Two-sided Dirac bounds for a muon bound to a hollow Er nucleus

In the continuum in three dimensions (ħ = c = 1, unit mass), the radial Dirac equations are G′ + κG/r = (1 + E − V)F and F′ − κF/r = (1 − E + V)G, with V = −0.496/2.7 for r < 2.7 and −0.496/r beyond. This models a fixed nucleus with Z = 68, with rounded parameters and no other forces, and mc² is taken as 105.7 MeV. Bound the lowest level above −1 for κ = −3 (3d5/2), κ = 2 (3d3/2) and κ = −4 (4f7/2). Errors are relative to the binding energy 1 − E.

Bounds are rounded outwards (lower ones down, upper ones up). Errors come from the printed numbers.

Eliminating F shows that Q = ∫[(G′ + κG/r)²/(1 + E − V) + (1 − E + V)G²] dr vanishes on an eigenfunction. Its denominator is positive for E > −1, as V ≤ 0. Completing the square with any guess y(r) for −F/G gives Q ≥ ∫(1 + y²)(L − E)G² dr, where L = V + (1 − y² + y′ − 2κy/r)/(1 + y²). So E ≥ inf L. Since Q falls as E rises, any G with Q < 0 at a trial energy under 1 puts a level below it (Talman's minimax). Averages are taken in G². From a simple start, and with coefficients from convex optimization, each step adds the term that does best and can be rounded and proved in interval arithmetic, with near ties going to the shorter formula. A few of the others, picked by rank, are compared with it, using unrounded and uncertified optima. The tables give L at a few radii, the lower bound's error, and the time to round and prove it. Errors are measured from the middle of a validated node count's interval.

Take κ = −3 (3d5/2). As V ≥ −0.496/r, E ≥ √(1 − (0.496/3)²) ≥ 0.9862377 (0.012%).
1. With y = 0.0832395, y′ + 6y/r = 0.499437/r and L ≥ 0.9862377, tightest at r = ∞.
A node count gives 0.986239343 < E < 0.986239344.
step | L(7) | L(13) | L(20) | L(29) | L(40) | error | time
1 | 0.9862378 | 0.9862378 | 0.9862377 | 0.9862377 | 0.9862377 | 0.012% | 10 ms
G = r³ e^(−0.17r) has ⟨V⟩ ≈ −0.028104975 and ⟨0.17²/(1.9862427 − V)⟩ ≈ 0.014347626, whose sum is below −0.0137573, so E ≤ 0.9862427 (0.024%). G = r^2.97 e^(−0.166r) has ⟨V⟩ ≈ −0.0277208869 and ⟨(0.03/r + 0.166)²/(1.9862395 − V)⟩ ≈ 0.0139603429, whose sum is below −0.0137605, so E ≤ 0.9862395 (0.0011%). The Schrödinger equation gives about 0.9863338, rest mass included, which these bounds exclude even without the node count.

Take κ = 2 (3d3/2).
1. With y = −2.28/r + 0.076, y′ − 4y/r = 11.4/r² − 0.304/r and L ≥ 0.98557, tightest at r ≈ 18.
2. Adding r/(25 + r²) removes 95% of the error. That gain would be 99% as large with 1/(1 + r). With y = −2.23/r + 0.0832 − 0.2372r/(25 + r²), y′ − 4y/r = 11.15/r² − 0.3328/r + 1.186(15 + r²)/(25 + r²)² and L ≥ 0.986025, tightest at r ≈ 11 and 25.
3. Adding r e^(−0.5r) removes 56% of the error. That gain would be 76% as large with e^(−r). With y = −2.2/r + 0.08335 − 0.2742r/(25 + r²) − 0.0086r e^(−0.5r), y′ − 4y/r = 11/r² − 0.3334/r + 1.371(15 + r²)/(25 + r²)² + 0.0043(6 + r)e^(−0.5r) and L ≥ 0.9860378, tightest at r ≈ 21.
A node count gives 0.986047839 < E < 0.986047841.
step | L(7) | L(13) | L(19) | L(29) | L(40) | error | time
1 | 0.98987 | 0.98592 | 0.98558 | 0.98596 | 0.98640 | 3.4% | 60 ms
2 | 0.986283 | 0.986029 | 0.986029 | 0.986027 | 0.986041 | 0.16% | 0.2 s
3 | 0.9860638 | 0.9860421 | 0.9860379 | 0.9860389 | 0.9860461 | 0.072% | 0.3 s
G = r³ e^(−0.17r) has ⟨V⟩ ≈ −0.028104975 and ⟨(5/r − 0.17)²/(1.9860514 − V)⟩ ≈ 0.014156366, whose sum is below −0.0139486, so E ≤ 0.9860514 (0.026%). G = r^2.91 e^(−0.166r) has ⟨V⟩ ≈ −0.0282919521 and ⟨(4.91/r − 0.166)²/(1.9860482 − V)⟩ ≈ 0.0143400841, whose sum is below −0.0139518, so E ≤ 0.9860482 (0.0026%).

Take κ = −4 (4f7/2). As V ≥ −0.496/r, E ≥ √(1 − (0.496/4)²) ≥ 0.9922822179 (0.000015%).
1. With y = 0.0622402 − 0.000000023r/(2 + r), y′ + 8y/r = 0.4979216/r − 0.000000046(9 + 4r)/(2 + r)² and L ≥ 0.9922822178, tightest at r ≈ 32.
A node count gives 0.9922822190 < E < 0.9922822191.
step | L(10) | L(24) | L(35) | L(48) | L(70) | error | time
1 | 0.9922822191 | 0.9922822179 | 0.9922822179 | 0.9922822179 | 0.9922822180 | 0.000016% | 0.1 s
G = r⁴ e^(−0.12r) has ⟨V⟩ ≈ −0.01488000 and ⟨0.12²/(1.992295 − V)⟩ ≈ 0.00717432, whose sum is below −0.007705, so E ≤ 0.992295 (0.17%). G = r^3.97 e^(−0.124r) has ⟨V⟩ ≈ −0.0154921902470 and ⟨(0.03/r + 0.124)²/(1.99228222 − V)⟩ ≈ 0.0077744097731, whose sum is below −0.00771778, so E ≤ 0.99228222 (0.000012%).

Without the node counts, the best bounds above put E(2) − E(−3) between −0.0214 and −0.0200 MeV, which fixes the sign of this spin–orbit splitting, and E(−4) − E(2) between 0.6589 and 0.6601 MeV.